Pairing of 18 active spin-½ fermions in momentum shells of a periodic square: quasi-spin bounds

The model keeps four levels at ε = 0, 1, 2, 4 (in model units), with room for Ω = 1, 4, 4, 4 time-reversed pairs. All 18 spin-½ fermions are paired (seniority 0). With p_j pairs in level j, and S₊ = Σ S_j₊ creating a pair in any state,
H = 2 p₂ + 4 p₃ + 8 p₄ − G S₊S₋, G = 1.5.
Bound the lowest energy E in this sector.

Bounds are rounded outwards (lower ones down, upper ones up), and the terms that go into them to the safe side. Gaps come from the printed numbers, unless stated otherwise.

The levels are quasi-spins 1/2, 2, 2, 2, with S_j₊S_j₋ = p_j(Ω_j − p_j + 1). The Fermi sea p = (1, 4, 4, 0) gives E ≤ 24 − 1.5·(1·1 + 4·1 + 4·1) = 10.5. The total quasi-spin is ≤ 13/2, so its Casimir gives S₊S₋ ≤ 9·5 = 45 and E ≥ 24 − 1.5·45 = −43.5. The state φ that attains 45 fills each level to 9/13, and has energy (9/13)·56 − 67.5 ≤ −28.7.

Pair vibrations (RPA). Close the lowest three levels, with nine pairs and energy 24. Let b = S_j₋/√Ω_j above and S_j₊/√Ω_j below. Then b†b is at most the number of excitations and [b, b†] ≤ 1, so Bogoliubov's sum of squares for true bosons, if stable, still bounds H from below. Give the bosons the coupling 0.19, and bound the other 1.31 of G by the Casimir. The modes solve
1/z + 4/(z − 2) + 4/(z − 4) + 4/(8 − z) = 1/0.19.
At z = 5.81 the left side is at most 0.173 + 1.050 + 2.210 + 1.827 < 1/0.19, so this chemical potential is stable, and the roots below that are ≤ 0.13, 2.58 and 5.81. Their shifts from the closed levels give the zero-point energy, so E ≥ 24 − (0.13 − 0) − (2.58 − 2) − (5.81 − 4) − 1.31·45 ≥ −37.5.

Schur complement. The state φ draws 9 of 13 places without replacement, so its energy variance is (9·4/12)·[336/13 − (56/13)²] ≤ 21.87. Orthogonal to φ the quasi-spin is ≤ 11/2, so S₊S₋ ≤ 8·4 and H ≥ 24 − 1.5·32 = −24. With φ's energy rounded down, the lower root of (−28.74 − E)(−24 − E) = 21.87 gives E ≥ −31.62.

Two-level pieces. Write H as a sum of three pieces, each with one step of the spectrum and a share of G, so that E is at least the sum of their minima. With q pairs above level k, a piece is tridiagonal in q, for two quasi-spins that Perron–Frobenius makes maximal.
k | piece | quasi-spins | q | lowest ≥
1 | 2 q − 0.165 S₊S₋ | 1/2, 6 | 8 to 9 | 8.922
2 | 2 q − 0.435 S₊S₋ | 5/2, 4 | 4 to 8 | −8.979
3 | 4 q − 0.9 S₊S₋ | 9/2, 2 | 0 to 4 | −30.345
Piece 1 has diagonal (9.235, 12.06) and off-diagonal −0.165·(6). Shifted by −8.922, its pivots are 0.313, 0.0067 > 0.
Piece 2 has diagonal (−2.875, −2.18, 0.255, 4.43, 10.345) and off-diagonal −0.435·(10, 12, √126, 8). Shifted by 8.979, its pivots are 6.10, 3.70, 1.87, 0.642, 0.47 > 0.
Piece 3 has diagonal (−8.1, −14, −16.3, −15, −10.1) and off-diagonal −0.9·(6, √96, √126, √96). Shifted by 30.345, its pivots are 22.2, 15.0, 8.87, 3.84, 0.0076 > 0.
Summing all three, E ≥ −30.41.

Barta. No off-diagonal element of H is positive, so E is at least the least local energy Hψ/ψ of any ψ > 0. With the amplitude Π x_j^p_j on each placement of the 9 pairs, Hψ/ψ = Σ 2ε_j p_j − G[9 + (Σ p_j/x_j)(Σ (Ω_j − p_j) x_j)]. For x = 1, 0.916, 0.8335, 0.6684, the five lowest of the 25 fillings p and the highest are
(1, 4, 4, 0): 24 − 1.5·(9 + 10.1659·2.6736) ≥ −30.270
(1, 4, 0, 4): 40 − 1.5·(9 + 11.3513·3.334) ≥ −30.268
(0, 1, 4, 4): 50 − 1.5·(9 + 11.8752·3.748) ≥ −30.263
(1, 0, 4, 4): 48 − 1.5·(9 + 11.7835·3.664) ≥ −30.263
(1, 3, 1, 4): 42 − 1.5·(9 + 11.4594·3.4165) ≥ −30.227
(0, 3, 4, 2): 38 − 1.5·(9 + 11.0664·3.2528) ≥ −29.496
So E ≥ −30.270.

The projected BCS state (S₁₊ + 0.91 S₂₊ + 0.82 S₃₊ + 0.67 S₄₊)⁹|0⟩/9! has a squared norm of about 17.2, the t⁹ coefficient of (1 + t) (1 + 0.8281 t)⁴ (1 + 0.6724 t)⁴ (1 + 0.4489 t)⁴. It has ⟨p⟩ ≈ 0.784, 2.99, 2.81, 2.41 and, from unrounded values, Σ 2ε_j⟨p_j⟩ ≤ 36.5417 and ⟨S₊S₋⟩ ≥ 44.27164, so E ≤ 36.5417 − 1.5·44.27164 ≤ −29.865. Barta's least and greatest local energies Hψ/ψ for a converged ψ > 0 (25 components, 10 ms) give −29.868 ≤ E ≤ −29.867, with ⟨p⟩ ≈ 0.784, 2.99, 2.82, 2.40. That upper bound is a gain of 40.367 on the sea, of which this projected state misses 0.0050%.

The column G = 1.5 gives the gap from each lower bound above to −29.867, as a share of that gain. The other two use their own gains, and retuned, unrounded bounds.
method | G = 0.375 | G = 1.5 | G = 6 | time
Casimir | 307% | 34% | 7.2% | <1 ms
bosons | 125% | 19% | 4.2% | 70 ms
Schur | 216% | 4.3% | 0.031% | <1 ms
two-level pieces | 27% | 1.3% | 0.074% | 30 ms
Barta | 39% | 1.0% | 0.046% | 20 ms